A sum of squares for the cluster model in a field on an infinite decorated chain of three sites per cell

Each site has a spin ½ with Pauli matrices X, Y, Z, and a string is a product of these. H is the sum of h over all shifts of the site numbers by multiples of 3. Enclose the ground-state energy per cell, e₀, for
  (a) h = −2Z₁X₄Z₅Z₇ − 4Z₂Z₄X₅Z₆Z₈Z₉ − 4Z₂Z₅X₆ − Y₁ − Y₂ − 2Y₃
  (b) h = −2Z₁X₄Z₅Z₇ − 3Z₂Z₄X₅Z₆Z₈Z₉ − 3Z₂Z₅X₆ − 3Y₁ − 3Y₂ − 3Y₃

Bounds are rounded outwards (lower ones down, upper ones up). Unless stated otherwise, percentages come from the rounded numbers as printed.

(a) Giving each term its own lowest eigenvalue, e₀ ≥ −14. The aim is to write the energy as a constant plus squares A†A, whose means cannot be negative. H is unchanged by shifts. Average the ground state over them, and write ≃ between operators that then have equal means. In A†A, two strings with real coefficients leave a cross term only if they commute, and a relative factor i reverses that. Take
  A₁ = 9 − 8Z₂Z₄X₅Z₆Z₈Z₉ − 2Y₄ − 2Y₆ − 2Y₉
    A₁² = 157 − 144Z₂Z₄X₅Z₆Z₈Z₉ − 36Y₄ − 36Y₆ − 36Y₉ + 8Y₄Y₆ + 8Y₄Y₉ + 8Y₆Y₉ ≃ 157 − 144Z₂Z₄X₅Z₆Z₈Z₉ − 36Y₁ − 72Y₃ + 8Y₁Y₃ + 8Y₁Y₆ + 8Y₃Y₆
  A₂ = Y₁ + Y₃ + Y₄ − 8Y₆ − 8iZ₂Z₅Z₆
    A₂†A₂ = 131 + 2Y₁Y₃ + 2Y₁Y₄ − 16Y₁Y₆ + 2Y₃Y₄ − 16Y₃Y₆ − 16Y₄Y₆ − 128Z₂Z₅X₆ ≃ 131 − 14Y₁Y₃ + 2Y₁Y₄ − 16Y₁Y₆ + 2Y₃Y₄ − 16Y₃Y₆ − 128Z₂Z₅X₆
  A₃ = 4 − 4Z₂Z₅X₆ − Y₂
    A₃² = 33 − 32Z₂Z₅X₆ − 8Y₂
  A₄ = 1 − 4Y₅ + 4iZ₁X₄X₅Z₇
    A₄†A₄ = 33 − 8Y₅ − 32Z₁X₄Z₅Z₇ ≃ 33 − 8Y₂ − 32Z₁X₄Z₅Z₇
Let W = 2A₁² + A₂†A₂ + 5A₃² + 4A₄†A₄, and compare it with the energy term by term:
operator | coefficient in W | in 72h
Z₁X₄Z₅Z₇ | 4·(−32) = −128 | −144
Z₂Z₄X₅Z₆Z₈Z₉ | 2·(−144) = −288 | −288
Z₂Z₅X₆ | −128 + 5·(−32) = −288 | −288
Y₁ | 2·(−36) = −72 | −72
Y₂ | 5·(−8) + 4·(−8) = −72 | −72
Y₃ | 2·(−72) = −144 | −144
Y₁Y₃ | 2·8 − 14 = 2 | 0
Y₁Y₆ | 2·8 − 16 = 0 | 0
Y₃Y₆ | 2·8 − 16 = 0 | 0
Y₁Y₄ | 2 | 0
Y₃Y₄ | 2 | 0
1 | 2·157 + 131 + 5·33 + 4·33 = 742 | 0
So 72h ≃ W − 742 − 16Z₁X₄Z₅Z₇ − 2Y₁Y₃ − 2Y₁Y₄ − 2Y₃Y₄. As ⟨W⟩ ≥ 0 and no string's mean exceeds 1 in size, e₀ ≥ (−742 − 16 − 2 − 2 − 2)/72 = −191/18 ≥ −10.6112.

For an upper bound, start from the uniform mixture with Z₂Z₅X₆ = Z₁X₄Z₅Z₇ = Z₂Z₄X₅Z₆Z₈Z₉ = 1, repeated every three sites. With c = cos θ and s = sin θ, U = exp(iθG/2) has U†PU = cP + i·sPG if P anticommutes with G. Apply U, with all its repeats, for
  G = Z₂Z₅Z₆, c₁ = 40/41, s₁ = −9/41
Only products of the fixed strings have nonzero means in the starting state, so ⟨Z₁X₄Z₅Z₇⟩ = 1, ⟨Z₂Z₄X₅Z₆Z₈Z₉⟩ = c₁² = 1600/1681, ⟨Z₂Z₅X₆⟩ = c₁ = 40/41, ⟨Y₁⟩ = ⟨Y₂⟩ = 0, ⟨Y₃⟩ = −s₁ = 9/41. This gives ⟨h⟩ = −2 − 4·(1600/1681) − 4·(40/41) − 2·(9/41) ≤ −10.1487.

Hence −10.6112 ≤ e₀ ≤ −10.1487, a gap of 4.6% of the trial energy's depth below the spectrum's mean (at 0). A ring of 12 sites gives −10.242 (uncertified). Of the unrounded lower bound's slack in that ring, in shares rounded to add up, the squares in turn hold 23%, 15%, 22%, 17%, and the leftover terms 23%.

(b) Term by term, e₀ ≥ −17. Average as before. Take
  A₁ = 4Z₁X₄Z₅Z₇ − 3Z₂Z₄X₅Z₆Z₈Z₉ − 2Y₆ + 3iX₁X₄Z₅Z₇
    A₁†A₁ = 38 − 24Z₁Z₂Y₄Y₅Z₆Z₇Z₈Z₉ − 16Z₁X₄Z₅Y₆Z₇ − 24Y₁
  A₂ = 3 + 2Y₄ − 3Y₅ − 3Y₆ − 4iZ₂Z₅Z₆ + iX₅Z₈X₉
    A₂†A₂ = 48 + 12Y₄ − 18Y₅ − 18Y₆ − 12Y₄Y₅ − 12Y₄Y₆ + 18Y₅Y₆ − 24Z₂X₅Z₆ − 6Z₅Z₈X₉ − 24Z₂Z₅X₆ ≃ 48 + 12Y₁ − 18Y₂ − 18Y₃ − 12Y₁Y₂ − 12Y₁Y₃ + 18Y₂Y₃ − 24Z₂X₅Z₆ − 30Z₂Z₅X₆
  A₃ = 9 − 2Z₁X₄Z₅Z₇ − 3Z₂Z₄X₅Z₆Z₈Z₉ − 3Y₄ − 2Y₅ − 2Y₆
    A₃² = 111 − 36Z₁X₄Z₅Z₇ − 54Z₂Z₄X₅Z₆Z₈Z₉ − 54Y₄ − 36Y₅ − 36Y₆ + 12Z₁Z₂Y₄Y₅Z₆Z₇Z₈Z₉ + 8Z₁X₄Z₅Y₆Z₇ + 12Y₄Y₅ + 12Y₄Y₆ + 8Y₅Y₆ ≃ 111 − 36Z₁X₄Z₅Z₇ − 54Z₂Z₄X₅Z₆Z₈Z₉ − 54Y₁ − 36Y₂ − 36Y₃ + 12Z₁Z₂Y₄Y₅Z₆Z₇Z₈Z₉ + 8Z₁X₄Z₅Y₆Z₇ + 12Y₁Y₂ + 12Y₁Y₃ + 8Y₂Y₃
  A₄ = 3Y₅ − 3Y₆ − 2iZ₂X₅X₆ − 2iZ₂Z₅Z₆
    A₄†A₄ = 26 − 26Y₅Y₆ − 24Z₂Z₅X₆ + 24Z₂X₅Z₆ ≃ 26 − 26Y₂Y₃ − 24Z₂Z₅X₆ + 24Z₂X₅Z₆
Let W = A₁†A₁ + 2A₂†A₂ + 2A₃² + 2A₄†A₄:
operator | in W | in 36h
Z₁X₄Z₅Z₇ | 2·(−36) = −72 | −72
Z₂Z₄X₅Z₆Z₈Z₉ | 2·(−54) = −108 | −108
Z₂Z₅X₆ | 2·(−30) + 2·(−24) = −108 | −108
Y₁ | −24 + 2·12 + 2·(−54) = −108 | −108
Y₂ | 2·(−18) + 2·(−36) = −108 | −108
Y₃ | 2·(−18) + 2·(−36) = −108 | −108
Z₁Z₂Y₄Y₅Z₆Z₇Z₈Z₉ | −24 + 2·12 = 0 | 0
Z₁X₄Z₅Y₆Z₇ | −16 + 2·8 = 0 | 0
Y₁Y₂ | 2·(−12) + 2·12 = 0 | 0
Y₁Y₃ | 2·(−12) + 2·12 = 0 | 0
Y₂Y₃ | 2·18 + 2·8 + 2·(−26) = 0 | 0
Z₂X₅Z₆ | 2·(−24) + 2·24 = 0 | 0
1 | 38 + 2·48 + 2·111 + 2·26 = 408 | 0
So 36h ≃ W − 408. As ⟨W⟩ ≥ 0, e₀ ≥ −34/3 ≥ −11.3334.

For an upper bound, start from the state with Y₁ = Y₂ = Y₃ = 1, repeated every three sites. Apply U, with all its repeats, in turn for
  G = Z₂Z₅Z₆, c₁ = 24/25, s₁ = 7/25
  G = Z₂X₄X₅Z₆Z₈Z₉, c₂ = 40/41, s₂ = −9/41
  G = Z₁Z₄Z₅Z₇, c₃ = 40/41, s₃ = 9/41
Then ⟨Z₁X₄Z₅Z₇⟩ = c₂c₃²s₃ = 576000/2825761, ⟨Z₂Z₄X₅Z₆Z₈Z₉⟩ = −s₂c₃ = 360/1681, ⟨Z₂Z₅X₆⟩ = s₁ = 7/25, ⟨Y₁⟩ = c₂c₃³ = 2560000/2825761, ⟨Y₂⟩ = c₁²c₂³c₃ = 2359296/2825761, ⟨Y₃⟩ = c₁c₂² = 1536/1681. This gives ⟨h⟩ = −2·(576000/2825761) − 3·(360/1681) − 3·(7/25) − 3·(2560000/2825761) − 3·(2359296/2825761) − 3·(1536/1681) ≤ −9.8540.

Hence −11.3334 ≤ e₀ ≤ −9.8540, a gap of 15% of the trial energy's depth below the spectrum's mean (at 0). A ring of 12 sites gives −10.034. The squares hold 24%, 24%, 45%, 7%.